Bottom of the lowest band, from local energies, in an orthorhombic lattice with space group P222₁

A particle in the infinite continuum has H = −∇² + V, where

V = C₁ − C₂ + 0.6 C₃ + 0.8 C₄
C₁ = cos x
C₂ = cos y
C₃ = sin x cos z
C₄ = sin y sin z

The coordinates are the phases bᵢ·r of the cell's reciprocal basis, so ∇² = ∂x² + 1.5∂y² + 2∂z², with energies in units of ħ²b₁²/2m. Reciprocal vectors G = (h, j, l) have integer entries, and |G|² = h² + 1.5j² + 2l². Bound the least energy E₀, which is measured from V's mean.

Bounds are rounded outwards (lower ones down, upper ones up). Percentages come from the printed numbers.

Term by term V ≥ −(1×1 + 1×1 + 0.6×1 + 0.8×1) = −3.4, and subdividing the cell proves V ≥ v = −2.29. To improve on E₀ ≥ −2.29, write H = (∇ + ∇S)†·(∇ + ∇S) + ε, with S real and periodic. Here ε = V + ∇²S − |∇S|² is the local energy of exp(−S). The first term is nonnegative and annihilates exp(−S), so min ε ≤ E₀ ≤ max ε (Barta).

Build S from C₁, C₂, C₃ and C₄. Each symmetrized wave C below has −∇²C = tC, so its coefficient in ∇Cᵢ·∇Cⱼ is that in CᵢCⱼ times (tᵢ + tⱼ − t)/2.

wave | t | size at most
C₁ | 1 | 1
C₂ | 1.5 | 1
C₃ | 3 | 1
C₄ | 3.5 | 1
C₅ = cos x cos y | 2.5 | 1
C₆ = cos 2x | 4 | 1
C₇ = cos x sin y sin z | 4.5 | 1
C₈ = sin x cos y cos z | 4.5 | 1
C₉ = sin 2x cos z | 6 | 1
C₁₀ = cos 2y | 6 | 1
C₁₁ = sin 2y sin z | 8 | 1
C₁₂ = cos 2z | 8 | 1
C₁₃ = sin x sin y sin 2z | 10.5 | 1
C₁₄ = cos 2x cos 2z | 12 | 1
C₁₅ = cos 2y cos 2z | 14 | 1

C₁² = 1/2 + (1/2) C₆, so |∇C₁|² = 1/2 − (1/2) C₆
C₁C₂ = C₅, so ∇C₁·∇C₂ = 0
C₁C₃ = (1/2) C₉, so ∇C₁·∇C₃ = −(1/2) C₉
C₁C₄ = C₇, so ∇C₁·∇C₄ = 0
C₂² = 1/2 + (1/2) C₁₀, so |∇C₂|² = 3/4 − (3/4) C₁₀
C₂C₃ = C₈, so ∇C₂·∇C₃ = 0
C₂C₄ = (1/2) C₁₁, so ∇C₂·∇C₄ = −(3/4) C₁₁
C₃² = 1/4 − (1/4) C₆ + (1/4) C₁₂ − (1/4) C₁₄, so |∇C₃|² = 3/4 − (1/4) C₆ − (1/4) C₁₂ + (3/4) C₁₄
C₃C₄ = (1/2) C₁₃, so ∇C₃·∇C₄ = −C₁₃
C₄² = 1/4 − (1/4) C₁₀ − (1/4) C₁₂ + (1/4) C₁₅, so |∇C₄|² = 7/8 − (1/8) C₁₀ + (1/8) C₁₂ − (7/8) C₁₅

For S = s₁C₁ + s₂C₂ + s₃C₃ + s₄C₄, ε has mean −0.5 s₁² − 0.75 s₂² − 0.75 s₃² − 0.875 s₄², and its terms include C₁ times 1 − s₁, C₂ times −1 − 1.5 s₂, C₃ times 0.6 − 3 s₃ and C₄ times 0.8 − 3.5 s₄.

The coefficients 1, −2/3, 0.2 and 8/35 would make ∇²S cancel V. Tuned for a term-by-term estimate, S = 0.4 C₁ − 0.39 C₂ + 0.2 C₃ + 0.23 C₄ gives
ε = −0.2703625 + 0.6 C₁ − 0.415 C₂ − 0.005 C₄ + 0.09 C₆ + 0.08 C₉ + 0.1206875 C₁₀ − 0.13455 C₁₁ + 0.0033875 C₁₂ + 0.092 C₁₃ − 0.03 C₁₄ + 0.0462875 C₁₅.
The waves add up to at most 1.6170 in size, so E₀ ≥ −1.888.

Tuned for the true minimum, S = 0.54 C₁ − 0.42 C₂ + 0.15 C₃ + 0.18 C₄ gives
ε = −0.323325 + 0.46 C₁ − 0.37 C₂ + 0.15 C₃ + 0.17 C₄ + 0.151425 C₆ + 0.081 C₉ + 0.13635 C₁₀ − 0.1134 C₁₁ + 0.001575 C₁₂ + 0.054 C₁₃ − 0.016875 C₁₄ + 0.02835 C₁₅.
Subdivision proves −0.966 ≤ ε ≤ 0.87 everywhere.

Since min ε is concave in S, it can be maximized numerically, and then proved by subdivision. The listed waves join S in order of their terms' sizes in the last ε above. The shortfall is measured from the upper end of −0.7238 ≤ E₀ ≤ −0.7237, which Ritz's method and a Schur complement give in 545 fully symmetric functions (the ground state is positive, so it has that symmetry).

waves in S | rounded coefficients of C₁, C₂, C₃, C₄ | E₀ ≥ | relative shortfall | time
C₁, C₂, C₃ and C₄ | 0.55, −0.42, 0.15, 0.18 | −0.965 | 33% | 0.1 s
+ C₆, C₁₀ | 0.68, −0.48, 0.16, 0.18 | −0.879 | 21% | 0.1 s
+ C₉, C₁₁, C₁₃ | 0.71, −0.53, 0.17, 0.20 | −0.826 | 14% | 0.3 s
+ C₅, C₇, C₈, C₁₂, C₁₄, C₁₅ | 0.72, −0.54, 0.18, 0.21 | −0.786 | 8.6% | 0.7 s
+ 15 more from the previous row's ε | 0.79, −0.58, 0.19, 0.22 | −0.746 | 3.1% | 0.9 s

Add one wave to C₁, C₂, C₃ and C₄ and optimize again, for six of the eleven others. C₆ with a rounded coefficient of 0.028 gives E₀ ≥ −0.923 (removing 17% of the shortfall), C₁₀ with 0.016 gives −0.933 (13%) and C₁₃ with 0.0040 gives −0.942 (9.5%). C₉, C₁₁ and C₁₅ each remove little or nothing.

Second-order perturbation theory gives −1²×(1/2)/1 − 1²×(1/2)/1.5 − 0.6²×(1/4)/3 − 0.8²×(1/4)/3.5 ≈ −0.9090, which is provably too low, by about 26% of |E₀|.